A donor with 19 nuclei, in a field

An electron spin 1/2 has H = 70 Sᶻ + Σ A S·I (model values, MHz) with 1 × ³¹P (I = 1/2, A = 24), 6 × ²⁹Si (I = 1/2, A = 20) and 12 × ²⁹Si (I = 1/2, A = 10). Bound the lowest energy E at M = Sᶻ + Σ Iᶻ = −7, 0 and 5.

Bounds are rounded outwards (lower ones down, upper ones up), and the pieces' minima and the coefficients in Hψ/ψ are rounded down. Gains and percentages come from the printed bounds.

A star of bonds has no sign problem, so by Perron–Frobenius each group's total spin K is maximal in the lowest state, K = (1/2, 3, 6). Give each a piece A S·K + βSᶻ − μm, with m = Sᶻ + Kᶻ. These sum to H − μM if Σβ = 70 + 2μ, and then E ≥ μM + the sum of their minima. Their lower Breit–Rabi levels are −A/4 − μm − ½√(A²(K+½)² + 2Aβm + β²), or AK/2 ± β/2 − μm in the stretched states m = ±(K+½). With μ = 0, β = (39, 30, 1) gives E ≥ −28.897 − 51.905 − 35.425 = −116.227 at every M.

Barta's bound is E ≥ min Hψ/ψ for any ψ > 0, with the off-diagonal elements made negative. View a group as 2K qubits with n up, and take ψ = Π zⁿ. To the diagonal energy, flip-flops add −Σ|A|z(2K − n)/2 with the electron up, and −Σ|A|n/(2z) with it down.

M = −7. The basis state Sᶻ = 1/2, Kᶻ = (−1/2, −3, −4) gives E ≤ (70 − 24×1/2 − 20×3 − 10×4)/2 = −21. With μ = −4.6 the minima are:
  A = 24, β = −5.2, at m = 0: −6 − ½√(24² + 5.2²) ≥ −18.279
  A = 20, β = 27, at m = −5/2: −5 − 11.5 − ½√(70² − 2700 + 27²) ≥ −43.561
  A = 10, β = 39, at m = −11/2: −2.5 − 25.3 − ½√(65² − 4290 + 39²) ≥ −46.879
So E ≥ −18.279 − 43.561 − 46.879 + 32.2 = −76.519. With z = (0.602, 0.456, 0.186), Hψ/ψ is at least:
  electron up, Σn = 2: −76.744 + 19.224n₁ + 14.56n₂ + 5.93n₃, least at (0, 0, 2): −64.884
  electron down, Σn = 3: 31 − 31.934n₁ − 31.93n₂ − 31.882n₃, least at (1, 2, 0): −64.794
So E ≥ −64.884 by Barta. Diagonalizing 12 states certifies [−57.105, −57.104], with ⟨Kᶻ⟩ ≈ (−0.28, −1.87, −4.95).

M = 0. The basis state Sᶻ = −1/2, Kᶻ = (1/2, 3, −3) gives E ≤ −(70 + 24×1/2 + 20×3 − 10×3)/2 = −56. With μ = −2.6 the minima are:
  A = 24, β = 9.8, at m = 0: −6 − ½√(24² + 9.8²) ≥ −18.962
  A = 20, β = 19, at m = 1/2: −5 + 1.3 − ½√(70² + 380 + 19²) ≥ −41.254
  A = 10, β = 36, at m = −3/2: −2.5 − 3.9 − ½√(65² − 1080 + 36²) ≥ −39.721
So E ≥ −18.962 − 41.254 − 39.721 = −99.937. With z = (1.48, 1.48, 1.48), Hψ/ψ is at least:
  electron up, Σn = 9: −226.36 + 29.76n₁ + 24.8n₂ + 12.4n₃, least at (0, 0, 9): −114.76
  electron down, Σn = 10: 31 − 20.109n₁ − 16.757n₂ − 8.379n₃, least at (1, 6, 3): −114.788
So E ≥ −114.788 by Barta. Diagonalizing 28 states certifies [−83.250, −83.249], with ⟨Kᶻ⟩ ≈ (0.17, 0.83, −0.74).

M = 5. The basis state Sᶻ = −1/2, Kᶻ = (1/2, 3, 2) gives E ≤ −(70 + 24×1/2 + 20×3 + 10×2)/2 = −81. With μ = −2 the minima are:
  A = 24, β = 18, at m = 0: −6 − ½√(24² + 18²) ≥ −21.000
  A = 20, β = 16, at m = 3/2: −5 + 3 − ½√(70² + 960 + 16²) ≥ −41.103
  A = 10, β = 32, at m = 3/2: −2.5 + 3 − ½√(65² + 960 + 32²) ≥ −38.899
So E ≥ −21.000 − 41.103 − 38.899 − 10 = −111.002. With z = (2.5, 3.2, 7.4), Hψ/ψ is at least:
  electron up, Σn = 14: −697 + 42n₁ + 42n₂ + 42n₃, least at (1, 6, 7): −109
  electron down, Σn = 15: 31 − 16.8n₁ − 13.125n₂ − 5.676n₃, least at (1, 6, 8): −109.958
So E ≥ −109.958 by Barta. Diagonalizing 20 states certifies [−96.903, −96.902], with ⟨Kᶻ⟩ ≈ (0.37, 2.15, 2.87).

Each bound's distance from the upper end of E's enclosure, relative to that end's gain below the basis state. The last two bounds optimize a log ψ that is quadratic in the n's:
M | gain | pieces | Barta | quadratic, lower | quadratic, upper
−7 | 36.104 | 54% | 22% | −57.186 (0.23%) | −57.103 (<0.01%)
0 | 27.249 | 61% | 116% | −83.99 (2.7%) | −83.244 (0.018%)
5 | 15.902 | 89% | 82% | −98.12 (7.7%) | −96.890 (0.075%)